Zero-point energy of FHgBr with the exact kinetic energy

In FHgBr, let ρ₁ and ρ₂ be the vectors from the central Hg to F and Br, in units of 1.96 and 2.392 Å, and θ the angle between them. Put uᵢ = 1/|ρᵢ|, zᵢ = 1 − uᵢ and d = cos θ + 1. With the commonest isotopes and the centre of mass removed, in cm⁻¹,

H = −0.231∇₁² − 0.03733∇₂² − (0.1474∇₁ + 0.1208∇₂)² + V₁ + V₂ + (0.231u₁² + 0.03733u₂²)(75500d − 5600d²) + W,
V₁ = 326000z₁² − 449000z₁³ + 20000000z₁⁶,
V₂ = 320000z₂² − 567000z₂³ + 60000000z₂⁶,
W = −11000z₁z₂.

The potential was fitted to B3LYP/def2-TZVPP gradients near equilibrium, except for the sixth powers, which were added to keep each Vᵢ above most of its quadratic term. The rounded numbers define H. Bound the lowest of its levels E₀ ≤ E₁ ≤ … with zero angular momentum. All claims are about this model, not about experiment.

Bounds, including any figure marked "at least", are rounded outwards (lower ones down, upper ones up), and the coefficients of inequalities in the safe direction. Gaps and percentages come from the printed bounds.

Three steps lead to a solvable operator below H. The term with the sum of gradients is the central Hg atom's kinetic energy, which is nonnegative and is dropped. By Sturm's theorem V₁ ≥ 266000z₁² and V₂ ≥ 263000z₂². And completing squares, −11000z₁z₂ ≥ −3500z₁² − 8650z₂².

At zero angular momentum ψ depends only on the lengths ρᵢ and on c = cos θ, and on ρ₁ρ₂ψ each −∇ᵢ² acts as −∂²/∂ρᵢ² + uᵢ²L², with L² = −∂_c(1 − c²)∂_c. What is left therefore separates, since both bonds see the same angular operator L² + 75500d − 5600d². Its lowest levels λ are at least 388.01 and 1163.74, as found in Legendre polynomials with the potential among high degrees replaced by its minimum.

Each bond is then a Kratzer problem k(−∂²/∂ρ² + λu²) + Dz², with levels D(1 − g/n²) for g = D/k and n = v + ½ + √(g + λ + ¼), v = 0, 1, …. For Hg–F, k = 0.231 and D = 266000 − 3500 = 262500, so g ≈ 1136360 and the lowest has n − √g ≈ 0.682095 and an energy of at least 335.6. For Hg–Br, k = 0.03733 and D = 263000 − 8650 = 254350, so g ≈ 6813550 and the lowest has n − √g ≈ 0.574370 and an energy of at least 111.89. Adding the two bonds' energies at the same λ, for quanta (v₁, v₂, angular), gives E₀ ≥ 447.49 from (0, 0, 0), E₁ ≥ 642.14 from (0, 1, 0), E₂ ≥ 655.13 from (0, 0, 1) and E₃ ≥ 836.56 from (0, 2, 0) (300 ms).

That bound on E₀ is 83.6 under the best upper bound below, or 16% of E₀. In the best trial state below (uncertified), the central atom's kinetic energy accounts for 41.0 of it, the lowered stretching curves for 36.8 and the cross terms for 3.5; the other 2.3 is gained by relaxing the state.

Now take ρ₁^1137.4 exp(−1136ρ₁) ρ₂^2484.5 exp(−2483ρ₂) (1 − cos θ)^346 times a polynomial in ρ₁, ρ₂ and cos θ. All integrals are rational multiples of its norm (3.2 s). The Ritz energy ε is an upper bound, and with E₁ ≥ 642.14 and the variance σ², Temple's lower bound is ε − σ²/(642.14 − ε), provided that the denominator is positive.

degree | functions | ε | σ² | Temple's bound | gap/E₀
0 | 1 | 532.1 | 825.5 | 524.5 | 1.4%
2 | 10 | 531.3 | 120.7 | 530.1 | 0.23%
4 | 35 | 531.128 | 1.263 | 531.116 | 0.0023%
6 | 84 | 531.127091 | 0.007291 | 531.127025 | 1.2×10⁻⁵%
8 | 165 | 531.127089 | 3.609×10⁻⁵ | 531.127088 | 1.9×10⁻⁷%

So 531.127088 ≤ E₀ ≤ 531.127089 for FHgBr. The harmonic frequencies of this H are 576.67, 253.48, 117.42 and 117.42, and half their sum, 532.495, is too high by at least 1.3. The best state has ⟨z₁⟩ = 0.00211, ⟨z₂⟩ = 0.00103 and ⟨d⟩ = 0.0029, uncertified.

Gaps and ratios use the printed bounds unless stated. Intermediate decimals and uncertified values are each rounded from full precision, but the half sum and the gain from relaxing use the printed ones. The final lower bound is the row of degree 8.